Sum-rule bounds on the π polarizability of 2-chlorofuran

2-Chlorofuran, C₄H₃ClO, is the planar ring O–C(Cl)–CH–CH–CH, numbered 1 to 5 in that order, with Cl6 on C2. The ring atoms lie on a circle in the yz plane, with z pointing from its centre to O1 and numbers increasing from +z towards +y, and outside bonds are radial. It has O1–C2 = 1.34, C2–C3 = 1.38, C3–C4 = 1.43, C4–C5 = 1.37, C5–O1 = 1.35, C2–Cl6 = 1.71 and C–H = 1.09 Å. Ĥ is the Coulomb Hamiltonian of 8 π electrons (44 more are frozen) in 6 orbitals: π₁² π₂² π₃² π₄² of Hartree–Fock (RHF) in cc-pVDZ, and the 2 virtual π combinations closest to the STO-3G space. Its rounded integrals define a finite-basis problem, not the continuum one. Energies are in Eh, with totals counted from E(RHF) = −687.550 Eh. The Fock levels are π₁ −0.664 (58% on O1), π₂ −0.505 (82% on Cl6), π₃ −0.403 (38% on C4), π₄ −0.316 (32% on C5), π₅ 0.235 (33% on C2) and π₆ 0.338 (38% on C4). Percentages are uncertified weights of orbitals on atoms and, below, of vectors in excitations i → a of the RHF determinant (only the largest are listed).

ψ is the lowest of 105 ¹A′ states (in Cs). An excited state n, at ω above it, has strength s = |⟨n|Z|ψ⟩|², where Z sums the electrons' coordinates. Bound α_zz = 2Σs/ω, and likewise α_yy, in atomic units, from the sums m_k = Σsωᵏ, which are expectation values in ψ, and a sharp floor under ω. Bounds are rounded outwards. Widths are taken from the printed bounds; other table entries, intermediate steps and diagnostics use unrounded values.

Z takes ψ into 104 excited ¹A′ states, as 50% π₃ → π₅ and 41% π₄ → π₆. The lowest (40% π₃ → π₅) has ω ≥ Δ = 0.313. Both ψ and Δ come from an untimed diagonalization, and are then verified. The sums are m₀ = 3.61205, m₁ = 1.73904, m₂ = 0.854330 and m₃ = 0.432589. Putting every ω at Δ gives Unsöld's α_zz ≤ 2m₀/Δ = 7.2241/0.313 ≈ 23.1. The mean is a₁ = m₁/m₀ = 0.48145, so by convexity α_zz ≥ 7.2241/0.48145 ≈ 15.00. With the variance b₁² = m₂/m₀ − a₁² ≈ 0.00472, the worst case is a 2×2 matrix with elements a₁, b₁ and a* that has one level at Δ. That needs a* = 0.313 + 0.00472/(0.48145 − 0.313) ≈ 0.3410, so α_zz ≤ 7.2241/(0.48145 − 0.00472/0.3410) ≈ 15.45. From m₃ the true element is a₂ ≈ 0.7651, and 7.2241/(0.48145 − 0.00472/0.7651) ≈ 15.199 is a lower bound again. In general the sums through m_2k fix k Lanczos steps, and α_zz = 2m₀/(a₁ − b₁²/(a₂ − b₂²/…)). As the derivatives of 1/ω alternate in sign, this is too low when cut off after a_k (Gauss), and too high when closed by the a* that puts a pole at Δ (Radau):
k | a_k | b_k | a* | α_zz ≥ | ≤ | width/middle
1 | 0.4815 | 0.06873 | 0.3410 | 15.00 | 15.45 | 3.0%
2 | 0.7651 | 0.2572 | 0.4689 | 15.199 | 15.245 | 0.30%
3 | 0.9438 | 0.3915 | 0.6357 | 15.2195 | 15.2274 | 0.052%
4 | 1.196 | 0.5155 | 0.7876 | 15.2230 | 15.2249 | 0.012%

The 4 steps take 0.5 ms. At k = 2, Gauss puts the rounded strengths 3.431 at 0.466 and 0.181 at 0.781, and Radau 0.155 at 0.313, 3.392 at 0.481 and 0.065 at 0.922. The uncertified spectrum's main lines are 2.84 at 0.460 (42% π₃ → π₅), 0.207 at 0.520 (41% π₂ → π₅) and 0.265 at 0.562 (41% π₂ → π₅). Radau's pole at Δ gives 6.5% of its bound, but the real level only 1.2% of α_zz. The upper side has 45% of the unrounded slack. The oscillator strengths sum to 2m₁ = 3.48, against 8 active electrons.

Y takes ψ into 104 excited ¹A′ states, as 65% π₄ → π₅, 18% π₃ → π₆ and 6.8% π₂ → π₆. The lowest (40% π₃ → π₅) has ω ≥ Δ = 0.313. Here m₀ = 2.879, so α_yy ≤ 5.758/0.313 ≈ 18.4, and then:
k | a_k | b_k | a* | α_yy ≥ | ≤ | width/middle
1 | 0.4460 | 0.09488 | 0.3807 | 12.90 | 13.64 | 5.6%
2 | 0.7046 | 0.3506 | 0.6926 | 13.29 | 13.43 | 1.0%
3 | 1.191 | 0.4051 | 0.6422 | 13.358 | 13.381 | 0.17%

By each table's last row, the difference α_zz − α_yy lies in [1.8420, 1.8669], and its sign is settled at k = 1. At a frequency ν < 0.313, 2/ω becomes 1/(ω − ν) + 1/(ω + ν). At k = 4, the ν² coefficient of α_zz lies in [69.75, 69.97], and α_zz(ν) in:
ν | k = 1 | k = 2 | k = 4
0.094 | [15.59, 16.21] | [15.832, 15.906] | [15.8663, 15.8706]
0.19 | [17.7, 19.4] | [18.17, 18.45] | [18.262, 18.293]
0.28 | [22.6, 34.0] | [23.6, 26.5] | [23.98, 24.62]